Li₂He⁷⁺ as an isosceles triangle with an apex of 120°: a lower bound from the local energy, built term by term

An electron moves around these fixed nuclei, with positions (x, y, z) in bohr:
  1: charge 2 at (−0.261, 0, 0)
  2: charge 3 at (0.039, 0.52, 0)
  3: charge 3 at (0.039, −0.52, 0)
E is the ground-state energy. In atomic units, without the constant repulsion between the nuclei, H = −∇²/2 + V, where V is the sum over the nuclei of −(charge)/(distance from the nucleus). Write Δ for ∇².
A variational calculation with many Gaussians gives E ≈ −12.193 (computed). The task is to prove a lower bound without a basis set.

Terms that are alike share a coefficient, and are written as sums:
  Σ is over all the nuclei
  Σ_A is over nucleus 1
  Σ_B is over nuclei 2 and 3
  Σ_K is over the pairs (1, 2) and (1, 3), 0.60 apart
  Σ_L is over the pair (2, 3), 1.0 apart
  Σ_T is over the triple (1, 2, 3)
Inside a sum, a, b and d are the electron's distances from the first, second and third nucleus. So |∇a| = 1 and Δa = 2/a, and c = ∇a·∇b is the cosine of the angle between the directions to the two nuclei. Also r² = x² + y² + z².

The local energy of φ = exp(−S) is
  W = Hφ/φ = V + ΔS/2 − |∇S|²/2.
For any state ψ, integration by parts gives ⟨ψ|H − W|ψ⟩ = ∫|∇ψ − ψ∇φ/φ|²/2 ≥ 0, so E ≥ inf W (Barta's inequality). Here S must be finite inside the region. It may have cusps, but no kink across a surface, which would add a delta function to W. W is concave in the coefficients of S, so optimizing them is a convex problem with one constraint for each configuration, and only a few constraints are active. Adding a multiple of f to S changes W at the rate Δf/2 − ∇S·∇f. It can raise the best bound by at most its coefficient times the sum of these rates, weighted by the active constraints' Lagrange multipliers. Limits are for ε → 0⁺. Where W diverges, the constraint is that its leading coefficient is not negative, and the rates are those of that coefficient. The rates use the printed coefficients. Multipliers and optimized values are only computed. The multipliers add up to 1, apart from those where W diverges, and negligible ones are left out. “Proved” means that W ≥ the bound was verified for all configurations by interval arithmetic on boxes, with 1/r as a coordinate far away, and with each pole bounded through its coefficient. Proved bounds are rounded down, and the gaps and their percentages come from the bounds and E as printed.

Start with S = α Σ_A(a) + β Σ_B(a), a product of orbitals on all the nuclei. W's poles at the nuclei must not be negative, so α ≥ 2 and β ≥ 3. But far away all the ∇a are parallel, so |∇S|² tends to at least 64, and the best bound is only −32. S needs each cusp only near its own nucleus.

Each new term comes from a scan of simple ones, with additive constants sized from the variational calculation. Every candidate in turn is added, with all the coefficients roughly optimized, and one is picked by how close its bound comes to the computed E, with a penalty for a long formula. The other candidates shown are sampled afterwards, favouring those that gain, but leaving out any that beat it or nearly tie. Pairs of the candidates shown are tried too, though some may be skipped. A pair is kept only if it looks clearly better than those tried that include the term picked and have no tiny coefficient. The search also tries dropping a term that it added earlier. These tries are reported only when they are adopted.

Round 1. About 150 candidates are tried for a term γf, including these:
  f = Σ_A(a²/(1 + a)), Δf = Σ_A(6/(1 + a) − 6a/(1 + a)² + 2a²/(1 + a)³).
  f = ln(Σ(exp(−3a))), for which, with m for the sum, ∇m = Σ((−3 exp(−3a))∇a), Δm = Σ((9 − 6/a) exp(−3a)) and Δf = Δm/m − |∇m|²/m².
  f = ln(Σ(exp(−1.5a))), for which, with m for the sum, ∇m = Σ((−1.5 exp(−1.5a))∇a), Δm = Σ((2.25 − 3/a) exp(−1.5a)) and Δf = Δm/m − |∇m|²/m².
  f = Σ_T(ln(a + b + d)).
  f = x²y²/(0.2 + r²)², Δf = 2x²/(0.2 + r²)² + 2y²/(0.2 + r²)² − 44x²y²/(0.2 + r²)³ + 24r²x²y²/(0.2 + r²)⁴.
  f = x²y²/(0.05 + r²)², Δf = 2x²/(0.05 + r²)² + 2y²/(0.05 + r²)² − 44x²y²/(0.05 + r²)³ + 24r²x²y²/(0.05 + r²)⁴.
  f = ln(0.5 + r²), Δf = 6/(0.5 + r²) − 4r²/(0.5 + r²)².
With all the coefficients optimized again:
  f | best γ | bound
  Σ_A(a²/(1 + a)) | −4.0 | −21.0
  ln(Σ(exp(−3a))) | −1.1 | −12.8
  ln(Σ(exp(−1.5a))) | −3.7 | −12.6
  Σ_T(ln(a + b + d)) | 4.6 | −29.3
  x²y²/(0.2 + r²)² | no gain (meaning under about 1% of what is left to gain)
  x²y²/(0.05 + r²)² | no gain
  ln(0.5 + r²) | no gain
Keep ln(Σ(exp(−1.5a))), so that S = α Σ_A(a) + β Σ_B(a) + γ ln(Σ(exp(−1.5a))).
With γ = −3.7, β = −0.26 and α = −0.74, E ≥ −12.61 is proved, which leaves a gap of 0.42 to the computed E.
At the optimum, the active constraints are:
  (1) (−0.077, 0.527, 0.196), 0.23 from nucleus 2: multiplier 0.61
  (2) (−0.21, 0, 0.31), 0.31 from nucleus 1: multiplier 0.39

Round 2. About 140 candidates are tried for a term δf, including these:
  f = Σ_L((a − b)⁴), Δf = Σ_L(8(a − b)³/a − 8(a − b)³/b + 24(1 − c)(a − b)²).
  f = ln(Σ(1/(1 + a)²)), for which, with m for the sum, ∇m = Σ((−2/(1 + a)³)∇a), Δm = Σ(6/(1 + a)⁴ − 4/(a(1 + a)³)) and Δf = Δm/m − |∇m|²/m².
  f = Σ_L(ln(0.05 + (a − b)²)), Δf = Σ_L(4(a − b)/(a(0.05 + (a − b)²)) − 4(a − b)/(b(0.05 + (a − b)²)) + 4(1 − c)/(0.05 + (a − b)²) + 8(a − b)²(c − 1)/(0.05 + (a − b)²)²).
  f = Σ_K(ln(a + b)), Δf = Σ_K(2/(a(a + b)) + 2/(b(a + b)) − 2(1 + c)/(a + b)²).
  f = Σ_L(ab/(1 + a + b)), Δf = Σ_L(2a/(b(1 + a + b)) + 2b/(a(1 + a + b)) + 2c/(1 + a + b) − 2a(2 + c)/(1 + a + b)² − 2b(2 + c)/(1 + a + b)² + 4ab(1 + c)/(1 + a + b)³).
  f = Σ_B(ln(1 + a)), Δf = Σ_B(2/(a(1 + a)) − 1/(1 + a)²).
With all the coefficients optimized again:
  f | rates at (1), (2) | weighted sum | best δ | bound
  Σ_L((a − b)⁴) | 0.30, 0 | 0.18 | no gain
  ln(Σ(1/(1 + a)²)) | 0.076, 0.71 | 0.32 | 0.50 | −12.46
  Σ_L(ln(0.05 + (a − b)²)) | −7.4, 50 | 15 | 0.00089 | −12.59
  Σ_K(ln(a + b)) | −1.9, −2.5 | −2.1 | −0.091 | −12.44
  Σ_L(ab/(1 + a + b)) | 0.36, −0.29 | 0.11 | 0.63 | −12.56
  Σ_B(ln(1 + a)) | 0.095, −0.51 | −0.14 | −0.54 | −12.53
Keep Σ_K(ln(a + b)), so that S = α Σ_A(a) + β Σ_B(a) + γ ln(Σ(exp(−1.5a))) + δ Σ_K(ln(a + b)).
With δ = −0.09, γ = −3.8, β = −0.22 and α = −0.606, E ≥ −12.46 is proved, which leaves a gap of 0.27.
At the optimum, the active constraints are:
  (1) (−0.07, 0.58, 0.29), 0.32 from nucleus 2: multiplier 0.71
  (2) (−0.04, 0, 0), 0.22 from nucleus 1: multiplier 0.16
  (3) (−0.07, 0.42, 0), 0.15 from nucleus 2: multiplier 0.13

Round 3. About 140 candidates are tried for a term ηf, including these:
  f = ln(0.03 Σ_A(exp(−3a)) + Σ_B(exp(−3a))).
  f = Σ_K((a − b)²), Δf = Σ_K(12 − 4a/b − 4b/a − 4c).
  f = Σ_L(ln(a² + b²)), Δf = Σ_L(12/(a² + b²) − 4a²/(a² + b²)² − 4b²/(a² + b²)² − 8abc/(a² + b²)²).
  f = ln(Σ(1/(1 + a)²)).
  f = ln(Σ(1/(0.2 + a))), for which, with m for the sum, ∇m = Σ((−1/(0.2 + a)²)∇a), Δm = Σ(2/(0.2 + a)³ − 2/(a(0.2 + a)²)) and Δf = Δm/m − |∇m|²/m².
  f = x²/(0.05 + r²), Δf = 2/(0.05 + r²) − 14x²/(0.05 + r²)² + 8r²x²/(0.05 + r²)³.
One more from the sample is left out, because its weighted sum of rates is unreliable.
With all the coefficients optimized again:
  f | rates at (1), (2), (3) | weighted sum | best η | bound
  ln(0.03 Σ_A(exp(−3a)) + Σ_B(exp(−3a))) | 1.7, −2.0, −14 | −0.93 | −0.067 | −12.421
  Σ_K((a − b)²) | 0.0086, 3.2, 0.72 | 0.61 | 0.18 | −12.360
  Σ_L(ln(a² + b²)) | −3.55, 11.4, 4.39 | −0.13 | no gain
  ln(Σ(1/(1 + a)²)) | 1.78, −2.44, −4.73 | 0.26 | 0.27 | −12.395
  ln(Σ(1/(0.2 + a))) | 2.6, −2.0, −5.4 | 0.82 | 0.072 | −12.397
  x²/(0.05 + r²) | 1.9, 17, 3.0 | 4.5 | 0.014 | −12.409
Keep Σ_K((a − b)²), so that S = α Σ_A(a) + β Σ_B(a) + γ ln(Σ(exp(−1.5a))) + δ Σ_K(ln(a + b)) + η Σ_K((a − b)²).
With η = 0.18, δ = −0.09, γ = −4.3, β = −0.5 and α = −0.824, E ≥ −12.365 is proved, which leaves a gap of 0.17.
At the optimum, the active constraints are:
  (1) (0.12, 0.5, 0.28), 0.29 from nucleus 2: multiplier 0.82
  (2) (−0.13, 0, 0), 0.13 from nucleus 1: multiplier 0.16
  (3) (−0.05, 0.41, 0), 0.14 from nucleus 2: multiplier 0.02

Round 4. About 130 candidates are tried for a term ζf, including these:
  f = ln(Σ(1/(1 + a²))), for which, with m for the sum, ∇m = Σ((−2a/(1 + a²)²)∇a), Δm = Σ(8a²/(1 + a²)³ − 6/(1 + a²)²) and Δf = Δm/m − |∇m|²/m².
  f = ln(Σ(1/(0.3 + a²))), for which, with m for the sum, ∇m = Σ((−2a/(0.3 + a²)²)∇a), Δm = Σ(8a²/(0.3 + a²)³ − 6/(0.3 + a²)²) and Δf = Δm/m − |∇m|²/m².
  f = ln(0.7 Σ_A(exp(−6a)) + Σ_B(exp(−6a))).
  f = Σ_K(a/(0.5 + b)), Δf = Σ_K(2/(a(0.5 + b)) − 2a/(b(0.5 + b)²) − 2c/(0.5 + b)² + 2a/(0.5 + b)³).
With all the coefficients optimized again:
  f | rates at (1), (2), (3) | weighted sum | best ζ | bound
  ln(Σ(1/(1 + a²))) | 0.35, −2.2, −2.3 | −0.11 | −0.25 | −12.340
  ln(Σ(1/(0.3 + a²))) | 0.60, −5.0, −5.6 | −0.42 | −0.059 | −12.346
  ln(0.7 Σ_A(exp(−6a)) + Σ_B(exp(−6a))) | 1.3, −27, −27 | −3.8 | −0.025 | −12.302
  Σ_K(a/(0.5 + b)) | −2.0, 13, 4.1 | 0.52 | 0.040 | −12.342
Keep ln(0.7 Σ_A(exp(−6a)) + Σ_B(exp(−6a))), so that S = α Σ_A(a) + β Σ_B(a) + γ ln(Σ(exp(−1.5a))) + δ Σ_K(ln(a + b)) + η Σ_K((a − b)²) + ζ ln(0.7 Σ_A(exp(−6a)) + Σ_B(exp(−6a))).
With ζ = −0.025, η = 0.2, δ = −0.08, γ = −4.07, β = −0.46 and α = −0.759, E ≥ −12.305 is proved, which leaves a gap of 0.11.
At the optimum, the active constraints are:
  (1) (0.16, 0.54, 0.26), 0.29 from nucleus 2: multiplier 0.6
  (2) (−0.11, 0.24, 0), 0.28 from nucleus 1: multiplier 0.28
  (3) (−0.5, 0, 0), 0.24 from nucleus 1: multiplier 0.12
  (4) (ε − 0.261, 0, 0), on nucleus 1: εW → α − 0.827γ + 3.33δ − 2.4η − 5.57ζ − 2 (to three digits), multiplier 0.063

Round 5. About 130 candidates are tried for a term κf, including these:
  f = ln(Σ(1/(1 + a))), for which, with m for the sum, ∇m = Σ((−1/(1 + a)²)∇a), Δm = Σ(2/(1 + a)³ − 2/(a(1 + a)²)) and Δf = Δm/m − |∇m|²/m².
  f = Σ_B(a²/(0.5 + a)), Δf = Σ_B(6/(0.5 + a) − 6a/(0.5 + a)² + 2a²/(0.5 + a)³).
  f = Σ_L(ab/(a + b)), Δf = Σ_L(2a/(b(a + b)) + 2b/(a(a + b)) + 2c/(a + b) − 2a(2 + c)/(a + b)² − 2b(2 + c)/(a + b)² + 4ab(1 + c)/(a + b)³).
  f = Σ_L(ln(0.5 + (a − b)²)), Δf = Σ_L(4(a − b)/(a(0.5 + (a − b)²)) − 4(a − b)/(b(0.5 + (a − b)²)) + 4(1 − c)/(0.5 + (a − b)²) + 8(a − b)²(c − 1)/(0.5 + (a − b)²)²).
  f = Σ_L((a − b)⁴).
  f = x²/(0.2 + r²)², Δf = 2/(0.2 + r²)² − 28x²/(0.2 + r²)³ + 24r²x²/(0.2 + r²)⁴.
  f = Σ_L(1/(a² + b²)), Δf = Σ_L(−12/(a² + b²)² + 8a²/(a² + b²)³ + 8b²/(a² + b²)³ + 16abc/(a² + b²)³).
With all the coefficients optimized again:
  f | rates at (1), (2), (3), (4) | weighted sum | best κ | bound
  ln(Σ(1/(1 + a))) | 0.80, −1.5, 0.53, −0.44 | 0.096 | 0.53 | −12.264
  Σ_B(a²/(0.5 + a)) | −0.75, 3.4, −1.9, 0 | 0.27 | 0.085 | −12.283
  Σ_L(ab/(a + b)) | −0.52, 0.92, −0.95, 0 | −0.17 | −0.074 | −12.294
  Σ_L(ln(0.5 + (a − b)²)) | −2.0, −1.1, 3.9, 0 | −1.0 | −0.0098 | −12.296
  Σ_L((a − b)⁴) | 2.5, 3.5, 0, 0 | 2.5 | 0.012 | −12.284
  x²/(0.2 + r²)² | 1.4, 6.4, −13, 0 | 1.1 | 0.0018 | −12.301
  Σ_L(1/(a² + b²)) | 3.5, −7.4, 4.7, 0 | 0.59 | no gain
Keep ln(Σ(1/(1 + a))), so that S = α Σ_A(a) + β Σ_B(a) + γ ln(Σ(exp(−1.5a))) + δ Σ_K(ln(a + b)) + η Σ_K((a − b)²) + ζ ln(0.7 Σ_A(exp(−6a)) + Σ_B(exp(−6a))) + κ ln(Σ(1/(1 + a))).
With κ = 0.52, ζ = −0.03, η = 0.19, δ = −0.06, γ = −4.14, β = −0.421 and α = −0.705, E ≥ −12.267 is proved, which leaves a gap of 0.074.
At the optimum, the active constraints are:
  (1) (−0.11, 0.17, 0.42), 0.48 from nucleus 1: multiplier 0.59
  (2) (0.14, 0.55, 0.29), 0.31 from nucleus 2: multiplier 0.24
  (3) (−0.06, 0.47, 0), 0.11 from nucleus 2: multiplier 0.12
  (4) (−0.09, 0.23, 0), 0.29 from nucleus 1: multiplier 0.05
  (5) (ε − 0.261, 0, 0), on nucleus 1: εW → α − 0.827γ + 3.33δ − 2.4η − 5.57ζ − 0.444κ − 2 (to three digits), multiplier 0.45

Round 6. About 120 candidates are tried for a term νf, including these:
  f = y²/(0.5 + r²), Δf = 2/(0.5 + r²) − 14y²/(0.5 + r²)² + 8r²y²/(0.5 + r²)³.
  f = Σ_L(ab/(0.5 + a + b)), Δf = Σ_L(2a/(b(0.5 + a + b)) + 2b/(a(0.5 + a + b)) + 2c/(0.5 + a + b) − 2a(2 + c)/(0.5 + a + b)² − 2b(2 + c)/(0.5 + a + b)² + 4ab(1 + c)/(0.5 + a + b)³).
  f = Σ_L(ab/(1 + a + b)).
  f = Σ_K(ln(a² + b²)), Δf = Σ_K(12/(a² + b²) − 4a²/(a² + b²)² − 4b²/(a² + b²)² − 8abc/(a² + b²)²).
  f = Σ_K(b/(1 + a)), Δf = Σ_K(2/(b(1 + a)) − 2b/(a(1 + a)²) − 2c/(1 + a)² + 2b/(1 + a)³).
  f = ln(30 Σ_A(exp(−6a)) + Σ_B(exp(−6a))).
With all the coefficients optimized again:
  f | rates at (1), (2), (3), (4), (5) | weighted sum | best ν | bound
  y²/(0.5 + r²) | 1.04, −1.27, −1.09, 0.464, 0 | 0.20 | 0.019 | −12.261
  Σ_L(ab/(0.5 + a + b)) | −0.52, −0.47, 3.7, 0.83, 0 | 0.066 | 0.083 | −12.261
  Σ_L(ab/(1 + a + b)) | −0.41, −0.36, 2.9, 0.72, 0 | 0.056 | 0.13 | −12.261
  Σ_K(ln(a² + b²)) | −6.9, −10, 20, 37, 0 | −2.2 | −0.0045 | −12.254
  Σ_K(b/(1 + a)) | −0.33, −0.45, 4.2, 2.0, −1.2 | −0.24 | −0.076 | −12.251
  ln(30 Σ_A(exp(−6a)) + Σ_B(exp(−6a))) | 5.01, 11.2, −10.7, −17.9, −5.99 | 0.77 | 0.0089 | −12.259
Keep Σ_K(b/(1 + a)), so that S = α Σ_A(a) + β Σ_B(a) + γ ln(Σ(exp(−1.5a))) + δ Σ_K(ln(a + b)) + η Σ_K((a − b)²) + ζ ln(0.7 Σ_A(exp(−6a)) + Σ_B(exp(−6a))) + κ ln(Σ(1/(1 + a))) + ν Σ_K(b/(1 + a)).
With ν = −0.08, κ = 0.65, ζ = −0.03, η = 0.24, δ = −0.047, γ = −4.33, β = −0.456 and α = −0.823, E ≥ −12.253 is proved, which leaves a gap of 0.060.

So far, S = −0.823 Σ_A(a) − 0.456 Σ_B(a) − 4.33 ln(Σ(exp(−1.5a))) − 0.047 Σ_K(ln(a + b)) + 0.24 Σ_K((a − b)²) − 0.03 ln(0.7 Σ_A(exp(−6a)) + Σ_B(exp(−6a))) + 0.65 ln(Σ(1/(1 + a))) − 0.08 Σ_K(b/(1 + a))
gives E ≥ −12.253. The gap is 0.49% of the binding energy, −E.

The search went further. Those steps are left out, as each gained little or was not proved, but they did lead to a better bound. The best one proved is E ≥ −12.245, which leaves a gap of 0.052, and comes from
  S = −0.8974 Σ_A(a) − 0.458 Σ_B(a) − 4.396 ln(Σ(exp(−1.5a))) − 0.043 Σ_K(ln(a + b)) + 0.27 Σ_K((a − b)²) − 0.028 ln(0.7 Σ_A(exp(−6a)) + Σ_B(exp(−6a))) + 0.61 ln(Σ(1/(1 + a))) − 0.14 Σ_K(b/(1 + a)) − 0.01x²/(0.5 + r²).